Ground-state phase diagram of the Ising model on the hcp lattice

The infinite hcp lattice consists of the integer points (x, y, z) with x − y ≡ 0 mod 3 for even z and x − y ≡ 1 mod 3 for odd z, with metric R² = x² + xy + y² + 2z². Each site has a spin σ = ±1, and H = Σ J σᵢσⱼ, counting each pair once, with couplings labelled by symmetry class.

class | R² | example | pairs per site
1 | 3 | (0,0,0) to (1,1,0), Δz = 0 | 3
1′ | 3 | (0,0,0) to (1,0,1), Δz = ±1 | 3
3 | 8 | (0,0,0) to (0,0,2) | 1

Bound the ground-state energy per site, E₀, for all real J₁, J₁′ and J₃.

With spatial averages C = ⟨σᵢσⱼ⟩, the energy per site is E = 3J₁C₁ + 3J₁′C₁′ + J₃C₃. An inequality that holds in every state of a small cluster can be averaged over all the cluster's symmetry images. That makes it a linear constraint on these moments in any configuration, periodic or not. Below, a, b, c, … are the values on a cluster's sites, in order, and brackets give the classes of their pairs.

On the triangle a (0,0,0), b (1,0,1), c (0,0,2) [ab, bc in class 1′; ac in 3], ⟨(a−b+c)²⟩ = 3 − 4C₁′ + 2C₃ ≥ 1, as the sum is odd, so L₁ = 1 − 2C₁′ + C₃ ≥ 0.
On the sites of L₁, (a+b+c)² ≥ 1 gives L₂ = 1 + 2C₁′ + C₃ ≥ 0.
On the equilateral triangle a (0,0,0), b (1,1,0), c (−1,2,0) [all pairs in class 1], (a+b+c)² ≥ 1 gives L₃ = 1 + 3C₁ ≥ 0.
On the triangular bipyramid a (1,0,−1), b (2,−1,0), c (0,0,0), d (1,1,0), e (1,0,1) [bc, bd, cd in 1; ab, ac, ad, be, ce, de in 1′; ae in 3], ⟨(b+c+d−a−e)²⟩ = 5 + 6C₁ − 12C₁′ + 2C₃ ≥ 1, so L₄ = 2 + 3C₁ − 6C₁′ + C₃ ≥ 0.
On the sites of L₄, ⟨(a+b+c+d+e)²⟩ = 5 + 6C₁ + 12C₁′ + 2C₃ ≥ 1, so L₅ = 2 + 3C₁ + 6C₁′ + C₃ ≥ 0.

These, with the obvious 1 − C₁ ≥ 0 and 1 − C₃ ≥ 0, enclose a polytope with 6 vertices. As E is linear, its least value at a vertex bounds E₀ from below.

vertex | k with Lₖ = 0 | C₁ | C₁′ | C₃ | E
I | 1, 4 | 1 | 1 | 1 | 3J₁ + 3J₁′ + J₃
II | 2, 5 | 1 | −1 | 1 | 3J₁ − 3J₁′ + J₃
III | 1, 2 | 1 | 0 | −1 | 3J₁ − J₃
IV | 3, 4 | −1/3 | 1/3 | 1 | J₁′ + J₃ − J₁
V | 1, 2, 3, 4, 5 | −1/3 | 0 | −1 | −J₁ − J₃
VI | 3, 5 | −1/3 | −1/3 | 1 | J₃ − J₁ − J₁′

Periodic structures realize these:
I: σ = +1 everywhere.
II: σ = −1 only where z ≡ 1 mod 2 (2-site cell).
III: σ = −1 only where z ≡ 0, 3 mod 4 (4-site cell).
IV: σ = −1 only where x + y + z ≡ 0 mod 2 (4-site cell).
V: σ = −1 only where 2x + 2y + z ≡ 0, 3 mod 4 (4-site cell).
VI: σ = −1 only where x + y ≡ 0 mod 2 (4-site cell, B19 order).

As all 6 are realized, the bound is always exact. A realized vertex is a ground state wherever no adjacent vertex (in brackets) is lower:
I: J₁′ ≤ 0 (II), 3J₁′ + 2J₃ ≤ 0 (III), 2J₁ + J₁′ ≤ 0 (IV), 4J₁ + 3J₁′ + 2J₃ ≤ 0 (V).
II: J₁′ ≥ 0 (I), 3J₁′ ≥ 2J₃ (III), 3J₁′ ≥ 4J₁ + 2J₃ (V), J₁′ ≥ 2J₁ (VI).
III: 3J₁′ + 2J₃ ≥ 0 (I), 2J₃ ≥ 3J₁′ (II), J₁ ≤ 0 (V).
IV: 2J₁ + J₁′ ≥ 0 (I), J₁′ + 2J₃ ≤ 0 (V), J₁′ ≤ 0 (VI).
V: 4J₁ + 3J₁′ + 2J₃ ≥ 0 (I), 4J₁ + 2J₃ ≥ 3J₁′ (II), J₁ ≥ 0 (III), J₁′ + 2J₃ ≥ 0 (IV), 2J₃ ≥ J₁′ (VI).
VI: 2J₁ ≥ J₁′ (II), J₁′ ≥ 0 (IV), J₁′ ≥ 2J₃ (V).

The last table starts from the box in which each moment has its own range, and admits the Lₖ by cluster size. It counts the region's vertices and those that a structure realizes. The searches whose results were kept took 0.5 s.

inequalities | vertices | realized | relative volume
none | 8 | 2 | 3.86
up to 3 sites | 6 | 4 | 1.29
up to 5 sites | 6 | 6 | 1.00